The spin of five strongly repelling electrons on a wheel with 6 spokes

The seven sites have one orbital each, and the 12 bonds are 1–2–…–7, 1–6, 1–7, 2–7, 3–7, 4–7 and 5–7. The Hamiltonian is H = −t Σ hᵢⱼ + U Σ nᵢ↑nᵢ↓, where hᵢⱼ = Σσ (c†ᵢσ cⱼσ + h.c.) hops along a bond. Here t = 1, so energies are in units of t.

This finite Hubbard model holds five electrons, and E(S) is its lowest energy with total spin S. Which spin does the ground state have at large U, and from which U on can that be proved?

Each U that suffices for the proof is rounded up, as are bounds marked ≤. Ratios come from the printed numbers.

The one-electron levels are −3.64575, −1 (twice), 1 (twice), 1.64575 and 2. The fully polarized state fills the lowest five, for an energy of −3.6458 at any U. Let T be the hopping, P project on states with no doubly occupied site, and Q = 1 − P. At U = ∞ only PTP is left.

S | multiplets in P | in Q | lowest of T | lowest of PTP
1/2 | 105 | 385 | −10.2915 | −4.8174
3/2 | 84 | 140 | −8.2915 | −4.5033
5/2 | 21 | 0 | −3.6458 | −3.6458

The doublet wins at U = ∞, and since that state feels no repulsion, its energy E* ≈ −4.8174 is an upper bound at every U. For another spin, let γ be the height of PTP above E*, and κ the depth of T below E*, so that Q(H − E*)Q ≥ U − κ. With B = QTP, the Schur complement shows that this spin lies above E* once U > κ + ‖B(PTP − E*)⁻¹B†‖, and more crudely once U > κ + ‖B‖²/γ. For S = 3/2 the crude value is about 3.4741 + 17.36/0.3141. Keeping all of QHQ gives the exact U at which the spin passes E*. Each value is rounded up and verified (0.05 s in all), and covers every larger U. S = 5/2 has no states in Q, and stays above E*.

S | κ | γ | ‖B‖² | U that suffices: crude | with the resolvent | with all of QHQ
3/2 | 3.4741 | 0.3141 | 17.36 | 58.8 | 54.8 | 49.2

So the ground state is a doublet for every U ≥ 49.2. The crude test asks for 1.20 times that, and the resolvent for 1.11 times. The doublet's own energy is lower at finite U, and an upper bound found at one U holds for all smaller U. Using it in place of E* extends the proof a step at a time.

from U | E(1/2) ≤ | first other spin to reach it | proved down to U
49.2 | −5.2305 | 3/2 | 20
20 | −5.7762 | 3/2 | 10.2
10.2 | −6.5102 | 3/2 | 5.1
5.1 | −7.5368 | 3/2 | 1.65
1.65 | −9.0772 | none | 0

Together these prove S = 1/2 for all U ≥ 0. Uncertified values of E(S) − E*, for the spins that depend on U, are:

U | S = 1/2 | S = 3/2
1 | −4.693 | −2.992
2 | −4.049 | −2.582
5 | −2.750 | −1.714
10 | −1.719 | −0.977
20 | −0.959 | −0.412
50 | −0.407 | 0.005
100 | −0.207 | 0.157

Other electron numbers N < 7 go the same way.

N | E* | other S | κ | γ | ‖B‖² | U with the resolvent | with all of QHQ
2 | −5.9117 (S = 0) | 1 | −1.2660 | 1.2660 | 0.00 | 0 | 0
3 | −6.1507 (S = 1/2) | 3/2 | −0.5050 | 0.5050 | 0.00 | 0 | 0
4 | −6.1509 (S = 1) | 0 | 3.1406 | 0.4891 | 22.86 | 38 | 31.4
4 | the same | 2 | −1.5052 | 1.5052 | 0.00 | 0 | 0
6 | −3.0578 (S = 0) | 1 | 6.2337 | 0.0900 | 23.72 | 268 | 260
6 | the same | 2 | 4.2337 | 0.2797 | 16.51 | 62.8 | 57.3
6 | the same | 3 | −1.0578 | 1.0578 | 0.00 | 0 | 0